Ground-state bootstrap of a circuit of four Josephson junctions on three islands

Superconducting islands 1, 2 and 3 and the ground, 0, are joined by the junctions 1–0 (area 0.5), 1–3 (flux phase π), 2–0 and 3–0. A junction of the default area, 1, has capacitance C and Josephson energy 2, in units of e²/2C. A further capacitance 2C joins each of 1–2 and 2–3. H = 4nᵀc⁻¹n + V, where c is the capacitance matrix in units of C, nⱼ = −i ∂/∂φⱼ counts Cooper pairs, with no cut-off, and
  V = −cos φ₁ − 2 cos φ₂ − 2 cos φ₃ + 2 cos(φ₁ − φ₃).
Bound the ground energy E₀ on both sides.

Bounds, including derived ones, are rounded outwards (lower ones down, upper ones up). Gaps and growth factors come from the printed numbers.

Here c = [3.5, −2, −1; −2, 5, −2; −1, −2, 4], so the charging energy is (64n₁² + 80n₁n₂ + 72n₁n₃ + 52n₂² + 72n₂n₃ + 54n₃²)/27. The ground state is invariant under (φ₁, φ₂, φ₃) → (−φ₁, −φ₂, −φ₃). For an angle θ, write i[H, θ] = 2κm with [θ, m] = i, and V′ = i[m, V]. The stationarity of m sin tθ is the recursion 2κt⟨m cos tθ m⟩ = ⟨V′ sin tθ⟩ − ½κt³⟨cos tθ⟩. For instance, at t = 1:
  θ = φ₁: κ = 64/27, m = n₁ + 0.625n₂ + 0.5625n₃, V′ = sin φ₁ + 1.25 sin φ₂ + 1.125 sin φ₃ − 0.875 sin(φ₁ − φ₃)
    ⟨m cos θ m⟩ = (216 − 512⟨cos φ₁⟩ − 189⟨cos φ₃⟩ − 216⟨cos 2φ₁⟩ − 270⟨cos(φ₁ + φ₂)⟩ − 243⟨cos(φ₁ + φ₃)⟩ + 243⟨cos(φ₁ − φ₃)⟩ + 270⟨cos(φ₁ − φ₂)⟩ + 189⟨cos(2φ₁ − φ₃)⟩)/2048
  θ = φ₁ − φ₃: κ = 46/27, m = (14n₁ + 2n₂ − 9n₃)/23, V′ = (14 sin φ₁ + 4 sin φ₂ − 18 sin φ₃ − 46 sin(φ₁ − φ₃))/23
    ⟨m cos θ m⟩ = (−621 + 243⟨cos φ₁⟩ + 189⟨cos φ₃⟩ − 529⟨cos(φ₁ − φ₃)⟩ − 189⟨cos(2φ₁ − φ₃)⟩ − 54⟨cos(φ₁ + φ₂ − φ₃)⟩ − 243⟨cos(φ₁ − 2φ₃)⟩ + 54⟨cos(φ₁ − φ₂ − φ₃)⟩ + 621⟨cos(2φ₁ − 2φ₃)⟩)/2116

For a real periodic F, H is the local energy ε = (H exp F)/exp F plus a positive form in the operators ∂ⱼ − ∂ⱼF. Take
  F = 0.17 cos φ₁ + 0.5 cos φ₂ + 0.44 cos φ₃ − 0.53 cos(φ₁ − φ₃)
  ∂₁F = −0.17 sin φ₁ + 0.53 sin(φ₁ − φ₃)
  ∂₂F = −0.5 sin φ₂
  ∂₃F = −0.44 sin φ₃ − 0.53 sin(φ₁ − φ₃)
  ε = (−191127 − 119224 cos φ₁ − 280000 cos φ₂ − 277172 cos φ₃ + 9248 cos 2φ₁ + 34000 cos(φ₁ + φ₂) + 26928 cos(φ₁ + φ₃) + 269272 cos(φ₁ − φ₃) − 34000 cos(φ₁ − φ₂) + 65000 cos 2φ₂ + 79200 cos(φ₂ + φ₃) − 79200 cos(φ₂ − φ₃) + 52272 cos 2φ₃ − 25228 cos(2φ₁ − φ₃) − 10600 cos(φ₁ + φ₂ − φ₃) − 41976 cos(φ₁ − 2φ₃) + 10600 cos(φ₁ − φ₂ − φ₃) + 64607 cos(2φ₁ − 2φ₃))/270000
A sum of squares proves ε ≥ −2.82, so E₀ ≥ −2.82. With more harmonics,
  F = 0.17 cos φ₁ + 0.57 cos φ₂ + 0.49 cos φ₃ − 0.56 cos(φ₁ − φ₃) − 0.03 cos(φ₂ + φ₃) + 0.11 cos(φ₂ − φ₃)
  ε = (−233535 − 111808 cos φ₁ − 240072 cos φ₂ − 243728 cos φ₃ + 9248 cos 2φ₁ + 36408 cos(φ₁ + φ₂) + 29988 cos(φ₁ + φ₃) + 252412 cos(φ₁ − φ₃) − 25208 cos(φ₁ − φ₂) + 84540 cos 2φ₂ + 47148 cos(φ₂ + φ₃) − 63148 cos(φ₂ − φ₃) + 64761 cos 2φ₃ − 26656 cos(2φ₁ − φ₃) − 3876 cos(φ₁ + φ₂ + φ₃) − 12020 cos(φ₁ + φ₂ − φ₃) − 49392 cos(φ₁ − 2φ₃) − 748 cos(φ₁ − φ₂ + φ₃) + 16644 cos(φ₁ − φ₂ − φ₃) − 15048 cos(2φ₂ + φ₃) + 10032 cos(2φ₂ − φ₃) − 13230 cos(φ₂ + 2φ₃) + 9702 cos(φ₂ − 2φ₃) + 72128 cos(2φ₁ − 2φ₃) − 13552 cos(φ₁ + φ₂ − 2φ₃) + 2352 cos(φ₁ − φ₂ − 2φ₃) + 801 cos(2φ₂ + 2φ₃) + 2057 cos(2φ₂ − 2φ₃))/270000
Now ε ≥ −2.59, so E₀ ≥ −2.59.

At level L, an operator O combines products of up to L of V's exponentials, and of up to L − 1 with one nⱼ. Every state has ⟨O†O⟩ ≥ 0, and the ground state is stationary and has ⟨O†[H, O]⟩ ≥ 0 too. The least and greatest ⟨H⟩ that they allow bound E₀, by exactly checked semidefinite duals. The gap is from the lower bound to the best trial energy, relative to the energy gained from V, −E₀ ≈ 2.12.

L | operators | lower, from ⟨O†O⟩ alone | lower | upper | gap | seconds
1 | 12 | −2.61 | −2.45 | none | 0.15 | 0.1
2 | 62 | −2.180 | −2.140 | −0.37 | 0.0080 | 5

Trial states give E₀ ≤ −1.54 (a product state) and E₀ ≤ −2.123 (all |nⱼ| ≤ 9). With constraints left out at level 2:

restriction | lower | distance from the best trial energy grows by
only multiples of one term's angle | −2.154 | ×1.8
⟨O†[H, O]⟩ ≥ 0 only at level 1, stationarity kept | −2.175 | ×3.1
no new operator uses φ₁ | −2.150 | ×1.6
no new operator uses φ₁ − φ₃ | −2.179 | ×3.3
no new operator uses φ₃ | −2.186 | ×3.7

The constraints bound other means too. The last two columns are uncertified.

mean of | certified at level 2, with ⟨H⟩ ≤ the trial energy | an optimum of ⟨O†O⟩ ≥ 0 at level 1 | product state
cos φ₁ | [−0.33, −0.20] | −0.19 | −0.12
cos(φ₁ − φ₃) | [−0.61, −0.49] | −0.58 | −0.073
cos φ₂ | [0.625, 0.678] | 0.67 | 0.62
cos φ₃ | [0.530, 0.615] | 0.59 | 0.64
n₁² | [0.153, 0.242] | 0.15 | 0.0067
n₁n₂ | [−0.043, −0.007] | −0.020 | 0 within 10⁻⁴
n₃² | [0.402, 0.500] | 0.35 | 0.26

The mean of −cos φ₁ is provably positive, so that term is frustrated. O = 0.5 sin φ₁ + 0.7 sin φ₂ − sin φ₃ + 0.9 sin(φ₁ − φ₃) has zero mean, ⟨O[H, O]⟩ ≤ 2.19 and ⟨O²⟩ ≥ 1.299, so E₁ − E₀ ≤ 1.686 (diagonalization gives 0.849). With a flux phase of 0 on junction 1–3 instead, level 2 and a trial state put E₀ in [−3.145, −3.125], lower by at least 0.985. Second-order perturbation theory gives −3.42, which is provably too low.